Certified bond orders and charges of a seven-site cluster with 14 bonds in the attractive Hubbard model

The seven sites have one orbital each, and the 14 bonds are 1–2–…–7, 1–3, 1–4, 1–5, 1–6, 1–7, 2–5, 3–5 and 3–7. The Hamiltonian is H = −t Σ hᵢⱼ + U Σ nᵢ↑nᵢ↓, where hᵢⱼ = Σσ (c†ᵢσ cⱼσ + h.c.) hops along a bond. Here t = −1 and U = −2, so energies are in units of |t|.

Consider the lowest state of this finite lattice model with six electrons and total spin S = Sᶻ = 0, or the equal mixture if there are several. We bound its expectation values of 12 local operators X, such as h₃₅, n₁, n₆↑n₆↓ and S₃·S₇. A bond's order is ⟨hᵢⱼ⟩/2.

Bounds are rounded outwards (lower ones down, upper ones up). Ratios and percentages come from the printed numbers.

The one-electron levels are −2 (twice), −1.103, 0 (twice), 0.854 and 4.249, so six free electrons close a shell below a gap of 1.103. A Lanczos vector of spin 0 over 1225 determinants shows that the lowest singlet has ⟨H⟩ ≤ −13.5473, against −13.2946 for the best determinant found, a correlation energy of 0.2527. So that singlet's ⟨X⟩ lies between the least and greatest values over all moments that obey its ceiling on ⟨H⟩, make ⟨A†B⟩ a positive semidefinite matrix, and have ⟨A†Z⟩ = 0 for Z = Σnᵢ − 6 and the total Sᶻ and S⁺. They are also invariant under spin rotations and the four permutations of the sites that preserve H. A and B run over 1, cᵢσ, nᵢ, nᵢ↑nᵢ↓, cᵢ↑cᵢ↓ and the spins Sᵢ and the families below, together with adjoints, spin-rotated images and i ↔ j.

level | added | moments | ⟨H⟩ ≥ | room under the ceiling | room/correlation energy | seconds for all X
1 | nᵢ↓cᵢ↑ on the 7 sites | 102 | −13.7755 | 0.2282 | 90% | 1.0
2 | c†ⱼ↓cᵢ↑cᵢ↓ on the 14 bonds; nᵢcⱼ↑ on the 14 bonds | 543 | −13.5891 | 0.0418 | 17% | 8.0
3 | c†ᵢσ cⱼσ′ and cᵢσ cⱼσ′ on the 14 bonds; c†ₖ↓cᵢ↑cᵢ↓ on the 7 pairs i, k two bonds apart; nᵢcₖ↑ on the 7 pairs i, k two bonds apart; Sᶻᵢcⱼ↑ + S⁻ᵢcⱼ↓ on the 14 bonds | 1187 | −13.5533 | 0.0060 | 2.4% | 65
4 | stationarity conditions, ⟨[H, A†B]⟩ = 0, true of any eigenstate, for A and B of the form cᵢ↑ or nᵢ↓cᵢ↑ | 1187 | −13.5530 | 0.0057 | 2.3% | 58

Each end of each interval on ⟨X⟩ has its own verified certificate.

X | free electrons | level 1 | level 2 | level 3 | level 4 | symmetry-averaged trial state
h₁₂ | −0.482 | [−0.89, −0.17] | [−0.67, −0.37] | [−0.5812, −0.4734] | [−0.5367, −0.5186] | −0.5279
h₁₃ | −0.773 | [−0.95, −0.24] | [−0.84, −0.58] | [−0.7630, −0.6760] | [−0.7285, −0.7074] | −0.7219
h₁₆ | −0.834 | [−1.10, −0.25] | [−0.90, −0.52] | [−0.7758, −0.6359] | [−0.7145, −0.6976] | −0.7055
h₃₅ | 0.070 | [−0.81, 0.45] | [−0.40, 0.14] | [−0.2370, −0.0386] | [−0.1536, −0.1241] | −0.1402
h₃₇ | −1.035 | [−1.33, −0.58] | [−1.17, −0.86] | [−1.0786, −0.9642] | [−1.0334, −1.0083] | −1.0238
h₃₅ − h₃₇ | 1.105 | [−0.10, 1.57] | [0.52, 1.23] | [0.7481, 1.0156] | [0.8605, 0.9033] | 0.8836
n₁ | 1.487 | [1.03, 1.77] | [1.42, 1.67] | [1.5215, 1.6077] | [1.5533, 1.5750] | 1.5683
n₆ | 0.653 | [0.24, 0.94] | [0.38, 0.68] | [0.454, 0.565] | [0.493, 0.525] | 0.505
n₁↑n₁↓ | 0.553 | [0.36, 0.80] | [0.539, 0.708] | [0.5982, 0.6611] | [0.6241, 0.6341] | 0.6306
n₆↑n₆↓ | 0.107 | [0.02, 0.33] | [0.062, 0.181] | [0.0855, 0.1287] | [0.0986, 0.1143] | 0.1034
S₃·S₅ | −0.0005 | [−0.36, 0.36] | [−0.32, 0.32] | [−0.0201, 0.0020] | [−0.0173, −0.0004] | −0.0088
S₃·S₇ | −0.100 | [−0.32, 0.32] | [−0.29, 0.29] | [−0.0904, −0.0665] | [−0.0824, −0.0745] | −0.0787

Level 2 proves that ⟨h₃₅⟩ > ⟨h₃₇⟩. Level 3 proves that the interaction raises ⟨S₃·S₇⟩. Subtracting level 4's intervals of h₃₅ and h₃₇ would give [0.8547, 0.9093], 1.28 times as wide as bounding the difference itself. Stationarity narrows the intervals by 24% for S₃·S₅ up to 88% for h₁₆.

A worse trial state raises the ceiling. At level 3 the interval for h₃₇ then grows like this:

ceiling raised by | room | interval | width/√room
0 | 0.0060 | [−1.0786, −0.9642] | 1.5
0.006 | 0.0120 | [−1.1020, −0.9399] | 1.5
0.02 | 0.0260 | [−1.1395, −0.9004] | 1.5
0.09 | 0.0960 | [−1.2457, −0.7828] | 1.5

From the first row to the third, the width goes as the room to the power 0.50, near the ½ expected if the least energy at fixed ⟨X⟩ is quadratic in ⟨X⟩.